Ranking 5 shapes of H₅⁴⁺

Shape I: Sites 1–5 are fixed at (0,0,0), (0,1,1), (1,0,1), (2,0,0) and (2,1,1), in units of 1.1/√2.
Shape II: Sites 1–5 are fixed at (0,0,0), (1,1,1), (2,2,0), (2,2,2) and (3,3,3), in units of 1.1/√3.
Shape III: Sites 1–5 are fixed at (0,0,1), (1,1,0), (2,2,1), (2,2,3) and (3,3,2), in units of 1.1/√3.
Shape IV: Sites 1–5 are fixed at (0,0,1), (1,1,0), (2,2,1), (3,3,2) and (4,4,3), in units of 1.1/√3.
Shape V: Sites 1–5 are fixed at (0,1,0), (1,0,0), (1,1,1), (2,2,1) and (3,3,1), in units of 1.1/√2.
Each site holds a proton. An electron in ℝ³ has H = −½Δ − Σ Zᵢ/rᵢ in atomic units, Zᵢ being the 5 charges and rᵢ its distances to them. How do I, II, III, IV and V rank by the ground energy E, and by E + U with the nuclear repulsion U?

Bounds are rounded outwards (lower ones down, upper ones up). Differences and the percentage come from the printed bounds.

First, each one's point group, its repulsion, and the upper bound from an atomic orbital exp(−Zᵢrᵢ) on the best site:
I (C₂v): U = 6/1.1 + 2/√2.42 + 2/√3.63 is in [7.7899, 7.7900]. Site 3 feels the potential 4/1.1 ≈ 3.64, and gives E ≤ −3.29.
II (Cs): U = 4/1.1 + 1/√(4.84/3) + 1/√(9.68/3) + 1/√(13.31/3) + 2/2.2 + 1/3.3 is in [6.6672, 6.6673]. Site 2 feels the potential 3/1.1 + 1/2.2 ≈ 3.18, and gives E ≤ −3.02.
III (Cs): U = 4/1.1 + 1/√(4.84/3) + 1/√(9.68/3) + 1/√(13.31/3) + 2/2.2 + 1/√(22.99/3) is in [6.7254, 6.7255]. Site 3 feels the potential 2/1.1 + 1/1.27 + 1/1.80 ≈ 3.16, and gives E ≤ −3.05.
IV (Cs): U = 4/1.1 + 1/√(9.68/3) + 2/2.2 + 1/√(22.99/3) + 1/3.3 + 1/√14.52 is in [6.0288, 6.0289]. Site 3 feels the potential 2/1.1 + 1/1.80 + 1/2.2 ≈ 2.83, and gives E ≤ −2.84.
V (Cs): U = 5/1.1 + 2/√3.63 + 1/2.2 + 2/√8.47 is in [6.7369, 6.7370]. Site 3 feels the potential 3/1.1 + 1/2.2 ≈ 3.18, and gives E ≤ −3.02.

By Lieb's monotonicity theorem, E can't fall if none of the 10 distances shrinks.
E(I) ≤ E(III): going from one to the other stretches R₁₃ from 1.1 to 1.80, R₁₄ from 1.56 to 2.2, R₁₅ from 1.91 to 2.77, R₂₄ from 1.91 to 2.11, R₂₅ from 1.56 to 2.2 and R₃₄ from 1.1 to 1.27.
E(I) ≤ E(V): going from one to the other stretches R₁₄ from 1.56 to 1.91, R₁₅ from 1.91 to 2.91, R₂₅ from 1.56 to 2.91 and R₃₅ from 1.1 to 2.2.
E(III) ≤ E(IV): sending III's sites 1–5 to IV's 1, 2, 3, 5, 4 stretches R₁₄ from 2.2 to 3.81, R₂₄ from 2.11 to 3.3 and R₃₄ from 1.27 to 2.2.
E(V) ≤ E(IV): going from one to the other stretches R₁₃ from 1.1 to 1.80, R₁₄ from 1.91 to 2.77, R₁₅ from 2.91 to 3.81, R₂₄ from 1.91 to 2.2 and R₂₅ from 2.91 to 3.3.

Write E = −k²/2. Relative to −½Δ + k²/2, each k/rᵢ has the eigenvalue 1/n on the nth shell of Sturmians (hydrogen orbitals with exponent k) about its site. Raising these to 1/(N+1) past shell N can only strengthen the attraction, and dropping them only weaken it, so finite matrices enclose E (Birman–Schwinger). The table has these enclosures, and how many of the 10 pairs they order.
N | I | II | III | IV | V | by E | by E+U | time
2 | [−4.17, −3.30] | [−3.86, −2.76] | [−3.83, −2.74] | [−3.64, −2.36] | [−3.89, −2.77] | 0 | 0 | 0.1 s
4 | [−4.044, −3.992] | [−3.62, −3.49] | [−3.58, −3.46] | [−3.28, −3.06] | [−3.61, −3.44] | 7 | 7 | 0.1 s
6 | [−4.034, −4.019] | [−3.600, −3.573] | [−3.560, −3.535] | [−3.238, −3.193] | [−3.584, −3.550] | 8 | 9 | 0.2 s
8 | [−4.0309, −4.0235] | [−3.595, −3.584] | [−3.5557, −3.5456] | [−3.231, −3.214] | [−3.579, −3.566] | 10 | 9 | 1.0 s
11 | [−4.0293, −4.0259] | [−3.5926, −3.5880] | [−3.5536, −3.5492] | [−3.2277, −3.2213] | [−3.5762, −3.5713] | 10 | 10 | 6.4 s

With the best bounds above, the differences in E are II − I in [0.4333, 0.4413], V − II in [0.0118, 0.0213], III − V in [0.0177, 0.0270] and IV − III in [0.321, 0.333]. So I < II < V < III < IV. The widest enclosure is 0.80% of the least difference between I and IV, 0.7982. Despite a smaller U, II binds the electron better than III and II binds the electron better than V. The single orbitals wrongly put III below II and III below V. The differences in E + U are II − IV in [0.267, 0.279], V − II in [0.0814, 0.0911], III − V in [0.0061, 0.0156] and I − III in [0.5843, 0.5923]. So IV < II < V < III < I. V beats III although its nuclei repel more.